Keeping one direction of a positive remainder for a sech-type well in two-dimensional hyperbolic space

(a) A particle in two-dimensional hyperbolic space of curvature −1 has H = −∇² + V with V = −20 sech²r + 6 sech⁴r (ħ²/2m = 1), where r is the distance from a fixed point. E₀ is its lowest energy. Compare V with a solvable potential, then improve that bound by the Cauchy–Schwarz inequality.
(b) As in (a), with V = −20 sech²r + 10 sech⁴r.
(c) As in (a), with V = −20 sech²r + 16 sech⁴r.

Bounds are rounded outwards (lower ones down, upper ones up). Percentages come from the rounded numbers as printed.

(a) The ground state has no node, so work among radial states. Here ∇²ψ = ψ″ + ψ′ coth r, with weight sinh r. Put y = sech²r ∈ (0, 1], so that y′ = −2y tanh r, tanh²r = 1 − y and V = 6y² − 20y.

With the Pöschl–Teller potential V₀ = −12y, H₀ has levels eₙ = 1/4 − (5/2 − 2n)² for n < 5/4, and a continuum from 1/4. It has φ = sech³r at energy e₀ = −6 and a gap Δ = 6 above it. The remainder P = V − V₀ + 8/3 is nonnegative,
  V − V₀ + 8/3 = 8/3 − 8y + 6y² = 6(y − 2/3)² ≥ 0
and dropping it gives E₀ ≥ −6 − 8/3 = −26/3.

Keep instead P ≥ |Pφ⟩⟨Pφ|/⟨P⟩ and H₀ ≥ e₀ + Δ(1 − |φ⟩⟨φ|). Their sum exceeds e₀ by at least the lower eigenvalue δ of a 2 × 2 matrix on the span of φ and Pφ, with trace Δ + ⟨P²⟩/⟨P⟩ and determinant Δ⟨P⟩. Averaging over the normalized φ², ⟨yⁿ⁺¹⟩/⟨yⁿ⟩ = (2n + 5)/(2n + 7), so ⟨y⟩ = 5/7, ⟨y²⟩ = 5/9, ⟨y³⟩ = 5/11 and ⟨y⁴⟩ = 5/13. Then
  ⟨P⟩ = ⟨8/3 − 8y + 6y²⟩ = 8/3 − 40/7 + 10/3 = 2/7
  ⟨P²⟩ = ⟨64/9 − 128y/3 + 96y² − 96y³ + 36y⁴⟩ = 64/9 − 640/21 + 160/3 − 480/11 + 180/13 = 1604/9009
  trace = 6 + (1604/9009)/(2/7) = 8524/1287 and determinant = 12/7
so E₀ ≥ −26/3 + δ = −26/3 + 4262/1287 − √((4262/1287)² − 12/7) > −8.3969. From above, φ itself gives E₀ ≤ −26/3 + 2/7 = −176/21 < −8.3809.

Take ψ = (1 − y/4)φ with φ = (sech r)^(7/2), so that ψ′/φ = (11y/8 − 7/2) tanh r. Averaging over the normalized φ², ⟨yⁿ⁺¹⟩/⟨yⁿ⟩ = (n + 3)/(n + 4), so ⟨y⟩ = 3/4, ⟨y²⟩ = 3/5, ⟨y³⟩ = 1/2 and ⟨y⁴⟩ = 3/7. Then
  norm = ⟨1 − y/2 + y²/16⟩ = 1 − 3/8 + 3/80 = 53/80
  kinetic = ⟨49/4 − 175y/8 + 737y²/64 − 121y³/64⟩ = 49/4 − 525/32 + 2211/320 − 121/128 = 1157/640
  potential = ⟨−20y + 16y² − 17y³/4 + 3y⁴/8⟩ = −15 + 48/5 − 17/8 + 9/56 = −1031/140
and E₀ ≤ (1157/640 − 1031/140)/(53/80) = −24893/2968 < −8.3871.

So −8.3969 ≤ E₀ ≤ −8.3871, a gap of 0.17% of the zero-point energy (5.61). Numerically (uncertified) E₀ ≈ −8.38867. On the same scale the lower bounds −8.6667 and −8.3969 miss it by 5.0% and 0.15%, and the upper bounds −8.3809 and −8.3871 by 0.14% and 0.028%. The projection recovers 97% of what dropping P lost.

(b) Put y = sech²r ∈ (0, 1], so that y′ = −2y tanh r, tanh²r = 1 − y and V = 10y² − 20y.

With the Pöschl–Teller potential V₀ = −35y/4, H₀ has levels eₙ = 1/4 − (2 − 2n)² for n < 1, and a continuum from 1/4. It has φ = (sech r)^(5/2) at energy e₀ = −15/4 and a gap Δ = 4 above it. The remainder P = V − V₀ + 19/6 is nonnegative,
  V − V₀ + 19/6 = 19/6 − 45y/4 + 10y² = 10(y − 9/16)² + 1/384 ≥ 0
and dropping it gives E₀ ≥ −15/4 − 19/6 = −83/12.

Averaging over the normalized φ², ⟨yⁿ⁺¹⟩/⟨yⁿ⟩ = (n + 2)/(n + 3), so ⟨y⟩ = 2/3, ⟨y²⟩ = 1/2, ⟨y³⟩ = 2/5 and ⟨y⁴⟩ = 1/3. Then
  ⟨P⟩ = ⟨19/6 − 45y/4 + 10y²⟩ = 19/6 − 15/2 + 5 = 2/3
  ⟨P²⟩ = ⟨361/36 − 285y/4 + 9115y²/48 − 225y³ + 100y⁴⟩ = 361/36 − 95/2 + 9115/96 − 90 + 100/3 = 233/288
  trace = 4 + (233/288)/(2/3) = 1001/192 and determinant = 8/3
so E₀ ≥ −83/12 + δ = −83/12 + 1001/384 − √((1001/384)² − 8/3) > −6.3418. From above, φ itself gives E₀ ≤ −83/12 + 2/3 = −25/4 = −6.25.

Take ψ = (1 − 2y/5)φ with φ = sech³r, so that ψ′/φ = (2y − 3) tanh r. Averaging over the normalized φ², ⟨yⁿ⁺¹⟩/⟨yⁿ⟩ = (2n + 5)/(2n + 7), so ⟨y⟩ = 5/7, ⟨y²⟩ = 5/9, ⟨y³⟩ = 5/11 and ⟨y⁴⟩ = 5/13. Then
  norm = ⟨1 − 4y/5 + 4y²/25⟩ = 1 − 4/7 + 4/45 = 163/315
  kinetic = ⟨9 − 21y + 16y² − 4y³⟩ = 9 − 15 + 80/9 − 20/11 = 106/99
  potential = ⟨−20y + 26y² − 56y³/5 + 8y⁴/5⟩ = −100/7 + 130/9 − 56/11 + 8/13 = −38890/9009
and E₀ ≤ (106/99 − 38890/9009)/(163/315) < −6.2731.

So −6.3418 ≤ E₀ ≤ −6.2731, a gap of 1.8% of the zero-point energy (3.73). Numerically (uncertified) E₀ ≈ −6.27360. On the same scale the lower bounds −6.9167 and −6.3418 miss it by 17% and 1.8%, and the upper bounds −6.2500 and −6.2731 by 0.63% and 0.013%. The projection recovers 89% of what dropping P lost.

(c) Put y = sech²r ∈ (0, 1], so that y′ = −2y tanh r, tanh²r = 1 − y and V = 16y² − 20y.

With the Pöschl–Teller potential V₀ = −35y/4, H₀ has levels eₙ = 1/4 − (2 − 2n)² for n < 1, and a continuum from 1/4. It has φ = (sech r)^(5/2) at energy e₀ = −15/4 and a gap Δ = 4 above it. The remainder P = V − V₀ + 9/4 is nonnegative,
  V − V₀ + 9/4 = 9/4 − 45y/4 + 16y² = 16(y − 3/8)² + 3y/4 ≥ 0
and dropping it gives E₀ ≥ −15/4 − 9/4 = −6.

Averaging over the normalized φ², ⟨yⁿ⁺¹⟩/⟨yⁿ⟩ = (n + 2)/(n + 3), so ⟨y⟩ = 2/3, ⟨y²⟩ = 1/2, ⟨y³⟩ = 2/5 and ⟨y⁴⟩ = 1/3. Then
  ⟨P⟩ = ⟨9/4 − 45y/4 + 16y²⟩ = 9/4 − 15/2 + 8 = 11/4
  ⟨P²⟩ = ⟨81/16 − 405y/8 + 3177y²/16 − 360y³ + 256y⁴⟩ = 81/16 − 135/4 + 3177/32 − 144 + 256/3 = 1145/96
  trace = 4 + (1145/96)/(11/4) = 2201/264 and determinant = 11
so E₀ ≥ −6 + δ = −6 + 2201/528 − √((2201/528)² − 11) > −4.357. From above, φ itself gives E₀ ≤ −6 + 11/4 = −13/4 = −3.25.

Take ψ = (1 − y/2)φ with φ = sech²r, so that ψ′/φ = (2y − 2) tanh r. Averaging over the normalized φ², ⟨yⁿ⁺¹⟩/⟨yⁿ⟩ = (2n + 3)/(2n + 5), so ⟨y⟩ = 3/5, ⟨y²⟩ = 3/7, ⟨y³⟩ = 1/3 and ⟨y⁴⟩ = 3/11. Then
  norm = ⟨1 − y + y²/4⟩ = 1 − 3/5 + 3/28 = 71/140
  kinetic = ⟨4 − 12y + 12y² − 4y³⟩ = 4 − 36/5 + 36/7 − 4/3 = 64/105
  potential = ⟨−20y + 36y² − 21y³ + 4y⁴⟩ = −12 + 108/7 − 7 + 12/11 = −191/77
and E₀ ≤ (64/105 − 191/77)/(71/140) = −8644/2343 < −3.689.

So −4.357 ≤ E₀ ≤ −3.689, a gap of 26% of the zero-point energy (2.53). Numerically (uncertified) E₀ ≈ −3.7239. On the same scale the lower bounds −6.000 and −4.357 miss it by 90% and 25%, and the upper bounds −3.250 and −3.689 by 19% and 1.4%. The projection recovers 72% of what dropping P lost.